Casimir bounds for Cu₁₁ as a ring of 11

All 11 sites are Cu²⁺ (s = 1/2). H = Σ J Sᵢ·Sⱼ over 11 bonds (model values, cm⁻¹):
J = 10 on 1–2, 1–11, 2–3, 3–4, 4–5, 5–6, 6–7, 7–8, 8–9, 9–10, 10–11
Bound E₀, the lowest of its 2048 energies, by splitting H into solvable pieces.

Bounds are rounded outwards (lower ones down, upper ones up). Gaps, the slack and its shares come from the printed numbers.

If H is a sum of pieces, E₀ is at least the sum of their lowest eigenvalues. S(A) sums the spins on the sites A, so S(A)² = Σ s(s+1) + 2Σ Sᵢ·Sⱼ. Two such spins of sizes a and b, coupled to c (written a ⊗ b → c), have S(A)·S(B) = [c(c+1) − a(a+1) − b(b+1)]/2. Images are under the 22 symmetries generated by (2 11)(3 10)(4 9)(5 8)(6 7) and (1 2 3 4 5 6 7 8 9 10 11).

Minimizing each bond, E₀ ≥ −11×10×(1/2)×(1/2 + 1) = −82.5. That would need S₁·S(2,11) = −2×0.75 = −1.5, below its minimum −1.

A star is a site with some of its neighbours. A linear program shares the couplings among stars:
  5 S₁·S(2,11) ≥ −5×(1/2)×(1 + 1) = −5 [11 images]
Pairs in several pieces get their full J: 2×5 = 10 on 1–2 (and pairs equivalent by symmetry). So E₀ ≥ −11×5 = −55.

Any state's mean energy bounds E₀ from above. A collinear state with 2, 4, 6, 8, 10 down frustrates 1–11 and gives −10×2.5 + 2.5 = −22.5. In a coupled state Sᵢ acts as gᵢS(A) (projection theorem), with g = 1 at first. Joining A to B adds the energy K times the product S(A)·S(B), where K = Σ J gᵢgⱼ over the bonds between them:
  Align S(5,7) to 1: g = 1/2.
  Align S(8,10) to 1: g = 1/2.
  S(5,7) with S₆, 1 ⊗ 1/2 → 1/2: product (0.75 − 2 − 0.75)/2 = −1, K = 2×10×(1/2) = 10, energy −10; g scales by (2 − 1)/0.75 = 4/3 and −1/3.
  S₃ with S(5,6,7), 1/2 ⊗ 1/2 → 1: product (2 − 0.75 − 0.75)/2 = 0.25, K = 0, energy 0; g scales by 1/2 and 1/2.
  S(8,10) with S₉, 1 ⊗ 1/2 → 1/2: product (0.75 − 2 − 0.75)/2 = −1, K = 2×10×(1/2) = 10, energy −10; g scales by (2 − 1)/0.75 = 4/3 and −1/3.
  S₁ with S(8,9,10), 1/2 ⊗ 1/2 → 1: product (2 − 0.75 − 0.75)/2 = 0.25, K = 0, energy 0; g scales by 1/2 and 1/2.
  S(1,8,9,10) with S₁₁, 1 ⊗ 1/2 → 1/2: product (0.75 − 2 − 0.75)/2 = −1, K = 10×(1/2) + 10×(1/3) = 25/3, energy −25/3; g scales by (2 − 1)/0.75 = 4/3 and −1/3.
  S(3,5,6,7) with S₄, 1 ⊗ 1/2 → 1/2: product (0.75 − 2 − 0.75)/2 = −1, K = 10×(1/2) + 10×(1/3) = 25/3, energy −25/3; g scales by (2 − 1)/0.75 = 4/3 and −1/3.
  S(1,8,9,10,11) with S(3…7), 1/2 ⊗ 1/2 → 1: product (2 − 0.75 − 0.75)/2 = 0.25, K = 10×(4/9)×(4/9) = 160/81, energy 40/81; g scales by 1/2 and 1/2.
  S(1,3…11) with S₂, 1 ⊗ 1/2 → 1/2: product (0.75 − 2 − 0.75)/2 = −1, K = 2×10×(1/3) = 20/3, energy −20/3.
So E₀ ≤ −2×10 − 2×25/3 + 40/81 − 20/3 = −3470/81, with S = 1/2.

method | certified E₀ | relative gap to −47.189
11 bonds | ≥ −82.500 | 75%
+ 11 stars | ≥ −55.000 | 17%
+ mixtures of S(A)², S(B)², S(A)·S(B) on pairs, ≤ 6 connected sites, stars or bicliques (<0.1 s) | ≥ −55.000 | 17%
SDP, ⟨O†O⟩ ≥ 0 for O linear in the spins (5 moments, <0.1 s) | ≥ −79.159 | 68%
SDP, O quadratic (65 moments, <0.1 s) | ≥ −48.858 | 3.5%
collinear | ≤ −22.500 | 52%
coupled | ≤ −42.839 | 9.2%
diagonalization (blocks ≤ 165, <0.1 s) | −47.190 to −47.189 | 0

Uncertified ⟨Sᵢ·Sⱼ⟩, averaged over images, in one of the degenerate ground states (coupled state in brackets): −0.429 (−0.389) on 1–2. The last split's slack, −47.189 + 55 = 7.811, divides among its pieces by how far their means in that state (from unrounded correlations) exceed their minima:
piece | mean | minimum | share with images
5 S₁·S(2,11) | −4.29 | −5 | 100%

Diagonalization finds S = 1/2 for the ground state. It puts other total spins, led by 3/2, above −39.921, so at least 7.268 cm⁻¹ higher.